Blume–Capel model on the stacked honeycomb lattice, with J₁, J₂, h and D

The infinite stacked honeycomb lattice consists of the integer points (x, y, z) with x − y not divisible by 3, with metric R² = x² + xy + y² + 2z². Each site has a spin S = 0 or ±1, and H = Σ J SᵢSⱼ + Σ D Sᵢ² − Σ h Sᵢ, counting each pair once, with couplings labelled by symmetry class.

class | R² | example | pairs per site
1 | 1 | (1,0,0) to (0,1,0) | 3/2
2 | 2 | (1,0,0) to (1,0,1) | 1

Bound the ground-state energy per site, E₀, for (J₁, J₂, h, D) = (2, 1, 8, 1), (−5, 2, 1, 2) and (4, 1, 1, 2).

With spatial averages M = ⟨S⟩, Q = ⟨S²⟩ and C = ⟨SᵢSⱼ⟩, the energy per site is E = (3/2)J₁C₁ + J₂C₂ − hM + DQ. An inequality that holds in every state of a small cluster can be averaged over all the cluster's symmetry images. That makes it a linear constraint on these moments in any configuration, periodic or not. Below, a, b, c, … are the values on a cluster's sites, in order, and brackets give the classes of their pairs. Each step adds a constraint that the last optimum violates, and minimizes E again. The steps were picked from a wider search, with the final certificate known.

For (2, 1, 8, 1), E = −8M + Q + 3C₁ + C₂. Term by term, E ≥ −12 at the moments (M, Q, C₁, C₂) = (1, 0, −1, −1).
On the site a (1,0,0), the integer N = a has ⟨N⟩ = M and ⟨N²⟩ = Q, so N(N−1) ≥ 0 gives L₁ = −M + Q ≥ 0. It was −1 at the last optimum; now linear programming gives E ≥ −11 at (1, 1, −1, −1).
On (1,0,0), (0,1,0) [in class 1], (a+b−1)(a+b−2) ≥ 0 gives L₂ = 1 − 3M + Q + C₁ ≥ 0. It was −2; now E ≥ −17/3 at (1/3, 1, −1, −1).
On (1,0,0), (1,0,1) [in class 2], (a+b)(a+b−1) ≥ 0 gives L₃ = −M + Q + C₂ ≥ 0. It was −1/3; now E ≥ −16/3 at (1/3, 1, −1, −2/3).
On the sites of L₂, (a+b)(a+b−1) ≥ 0 gives L₄ = −M + Q + C₁ ≥ 0. It was −1/3; now E ≥ −5 at (1/2, 1, −1/2, −1/2).
On the sites of L₂, −a − b + ab ≥ −1 in all 3² states, so L₅ = 1 − 2M + C₁ ≥ 0. It was −1/2; now E ≥ −4 at (1, 1, 1, 0).
On the sites of L₃, (a+b−1)(a+b−2) ≥ 0 gives L₆ = 1 − 3M + Q + C₂ ≥ 0. It was −1; now E ≥ −7/2 at (1/2, 1/2, 0, 0).
The certificate is E + 7/2 = (1/2)L₃ + 3L₅ + (1/2)L₆, in which no term is negative. From above, a search of periodic cells suggests S = +1 where 2x − 2y + 3z ≡ 1, 2 mod 6; otherwise S = 0 (4-site cell). Per cell SᵢSⱼ sums to 0 over 6 and 0 over 4 pairs, which matches the optimum, so E₀ = −7/2.
Relative to the ordering energy (a uniformly random configuration’s energy minus this one’s), 2/3 + 7/2 = 25/6, the gap went 204%, 180%, 52%, 44%, 36%, 12%, 0, and dropping one constraint reopens it to 6.0% (L₃), 36% (L₅) or 12% (L₆). For general couplings the multipliers are D − J₂ on L₁, (3J₁ + 2J₂ − h + D)/2 on L₃, 3J₁/2 on L₅ and (h − 3J₁ − D)/2 on L₆. Varying h alone, the proof holds for 7 ≤ h ≤ 9. Below 7 the structure is beaten by S = −1 where 2x − 2y + 3z ≡ 1, 2 mod 6; otherwise S = +1 (4-site cell), with moments (0, 1, −1, −1). Above 9 it is beaten by S = +1 everywhere, with moments (1, 1, 1, 1).

For (−5, 2, 1, 2), E = −M + 2Q − (15/2)C₁ + 2C₂. With L₁ to L₆, E ≥ −17/2 at (−1, 0, 1, −1).
On the sites of L₂, (b−a)(b−a−1) ≥ 0 gives L₇ = Q − C₁ ≥ 0. It was −1; now E ≥ −15/2 at (0, 1, 1, −1).
The certificate is E + 15/2 = L₃ + L₇ + (13/2)(1 − C₁) + (1 + C₂). Take S = −1 where z ≡ 0 mod 2; otherwise S = +1 (4-site cell). Per cell SᵢSⱼ sums to 6 over 6 and −4 over 4 pairs, which matches the optimum, so E₀ = −15/2.
Relative to the ordering energy, 4/3 + 15/2 = 53/6, the gap went 11%, 0, and dropping one constraint reopens it to 3.8% (L₃) or 11% (L₇). As Q = 1 + L₇ − (1 − C₁), and Q ≤ 1 always, any configuration within ε of E₀ has 1 − (2/13)ε ≤ Q ≤ 1.

For (4, 1, 1, 2), E = −M + 2Q + 6C₁ + C₂. With L₁ to L₇, E ≥ −6 at (−1, 0, −1, −1).
On the sites of L₂, (a+b)(a+b+1) ≥ 0 gives L₈ = M + Q + C₁ ≥ 0. It was −2; now E ≥ −5 at (0, 1, −1, −1).
The certificate is E + 5 = L₃ + (1/2)L₄ + (1/2)L₈ + 5(1 + C₁). Take S = −1 where 2x − 2y + 3z ≡ 1, 2 mod 6; otherwise S = +1 (4-site cell). Per cell SᵢSⱼ sums to −6 over 6 and −4 over 4 pairs, which matches the optimum, so E₀ = −5.
Relative to the ordering energy, 4/3 + 5 = 19/3, the gap went 16%, 0, and dropping one constraint reopens it to 16% (L₈). Dropping just L₃ or L₄ costs nothing. The simpler choice of S = −1 where x − y ≡ 2 mod 3; otherwise S = +1 (2-site cell) has moments (0, 1, −1, 1), so the certificate's nonzero term is L₃ = 2, and it lies 2 above the lower bound.

The searches whose results were kept took 0.2 s.